Pairing of 8 active spin-½ fermions in momentum shells of a periodic square: quasi-spin bounds

Above six frozen levels, the model keeps five levels at ε = 0, 1, 4, 7, 8 (in model units), with room for Ω = 4, 8, 8, 4, 8 time-reversed pairs. All 8 spin-½ fermions are paired (seniority 0). With p_j pairs in level j, and S₊ = Σ S_j₊ creating a pair in any state,
H = 2 p₂ + 8 p₃ + 14 p₄ + 16 p₅ − G S₊S₋, G = 0.6.
Bound the lowest energy E in this sector.

Bounds are rounded outwards (lower ones down, upper ones up), and the terms that go into them to the safe side. Gaps come from the printed numbers, unless stated otherwise.

The levels are quasi-spins 2, 4, 4, 2, 4, with S_j₊S_j₋ = p_j(Ω_j − p_j + 1). The Fermi sea p = (4, 0, 0, 0, 0) gives E ≤ 0 − 0.6·(4·1) = −2.4. The total quasi-spin is ≤ 16, so its Casimir gives S₊S₋ ≤ 4·29 = 116 and E ≥ 0 − 0.6·116 = −69.6. The state φ that attains 116 fills each level to 1/8, and has energy (1/8)·264 − 69.6 ≤ −36.6.

Schur complement. The state φ draws 4 of 32 places without replacement, so its energy variance is (4·28/31)·[3376/32 − (264/32)²] ≤ 135.26. Orthogonal to φ the quasi-spin is ≤ 15, so S₊S₋ ≤ 3·28 and H ≥ 0 − 0.6·84 = −50.4. The lower root of (−36.6 − E)(−50.4 − E) = 135.26 gives E ≥ −57.1.

Cooper pairs as bosons. Since p_j ≥ S_j₊S_j₋/Ω_j, Cauchy–Schwarz shows that each pair has at least the energy z, for any z < 0 with G Σ Ω_j/(2ε_j − z) ≤ 1. At z = −12.78 that sum is 0.6·(4/12.78 + 8/14.78 + 8/20.78 + 4/26.78 + 8/28.78) < 1, so E ≥ 4·(−12.78) ≥ −51.2.

Two-level pieces. Write H as a sum of four pieces, each with one step of the spectrum and a share of G, so that E is at least the sum of their minima. With q pairs above level k, a piece is tridiagonal in q, for two quasi-spins that Perron–Frobenius makes maximal.
k | piece | quasi-spins | q | lowest ≥
1 | 2 q − 0.09 S₊S₋ | 2, 14 | 0 to 4 | −4.28
2 | 6 q − 0.276 S₊S₋ | 6, 10 | 0 to 4 | −20.70
3 | 6 q − 0.192 S₊S₋ | 10, 6 | 0 to 4 | −17.03
4 | 2 q − 0.042 S₊S₋ | 12, 4 | 0 to 4 | −3.99
Piece 1 has diagonal (−0.36, −1.06, −1.4, −1.38, −1) and off-diagonal −0.09·(√112, 18, √468, 20). Shifted by 4.28, its pivots are 3.92, 2.99, 2.00, 1.01, 0.060 > 0.
Piece 2 has diagonal (−9.936, −7.8, −4.56, −0.216, 5.232) and off-diagonal −0.276·(√720, √1140, √1188, √816). Shifted by 20.70, its pivots are 10.8, 7.80, 5.01, 2.43, 0.37 > 0.
Piece 3 has diagonal (−13.056, −6.672, 0.48, 8.4, 17.088) and off-diagonal −0.192·(√816, √1188, √1140, √720). Shifted by 17.03, its pivots are 3.97, 2.79, 1.80, 2.15, 22 > 0.
Summing all four, E ≥ −46.00.

Barta. No off-diagonal element of H is positive, so E is at least the least local energy Hψ/ψ of any ψ > 0. With the amplitude Π x_j^p_j on each placement of the 4 pairs, Hψ/ψ = Σ 2ε_j p_j − G[4 + (Σ p_j/x_j)(Σ (Ω_j − p_j) x_j)]. For x = 1, 0.8647, 0.615, 0.4772, 0.444, the five lowest of the 70 fillings p and the highest are
(0, 0, 0, 0, 4): 64 − 0.6·(4 + 9.0091·19.5224) ≥ −43.93
(0, 0, 0, 4, 0): 56 − 0.6·(4 + 8.3823·19.3896) ≥ −43.92
(4, 0, 0, 0, 0): 0 − 0.6·(4 + 4·17.2984) ≥ −43.92
(0, 0, 4, 0, 0): 32 − 0.6·(4 + 6.5041·18.8384) ≥ −43.92
(0, 0, 0, 1, 3): 62 − 0.6·(4 + 8.8524·19.4892) ≥ −43.92
(2, 0, 0, 0, 2): 32 − 0.6·(4 + 6.5046·18.4104) ≥ −42.26
So E ≥ −43.93.

The projected BCS state (S₁₊ + 0.87 S₂₊ + 0.62 S₃₊ + 0.47 S₄₊ + 0.44 S₅₊)⁴|0⟩/4! has a squared norm of about 1876, the t⁴ coefficient of (1 + t)⁴ (1 + 0.7569 t)⁸ (1 + 0.3844 t)⁸ (1 + 0.2209 t)⁴ (1 + 0.1936 t)⁸. It has ⟨p⟩ ≈ 0.959, 1.52, 0.834, 0.248, 0.437 and, from unrounded values, Σ 2ε_j⟨p_j⟩ ≤ 20.1762 and ⟨S₊S₋⟩ ≥ 105.8098, so E ≤ 20.1762 − 0.6·105.8098 ≤ −43.309. Barta's least and greatest local energies Hψ/ψ for a converged ψ > 0 (70 components, 20 ms) give −43.312 ≤ E ≤ −43.311, with ⟨p⟩ ≈ 0.958, 1.53, 0.829, 0.251, 0.433. That upper bound is a gain of 40.911 on the sea, of which this projected state misses 0.0049%.

The column G = 0.6 gives the gap from each lower bound above to −43.311, as a share of that gain. The other two use their own gains, and retuned, unrounded bounds.
method | G = 0.15 | G = 0.6 | G = 2.4 | time
Casimir | 560% | 64% | 13% | <1 ms
Schur | 536% | 34% | 0.48% | <1 ms
bosons | 103% | 19% | 9.9% | 0.1 s
two-level pieces | 105% | 6.6% | 0.33% | 50 ms
Barta | 32% | 1.5% | 0.078% | 30 ms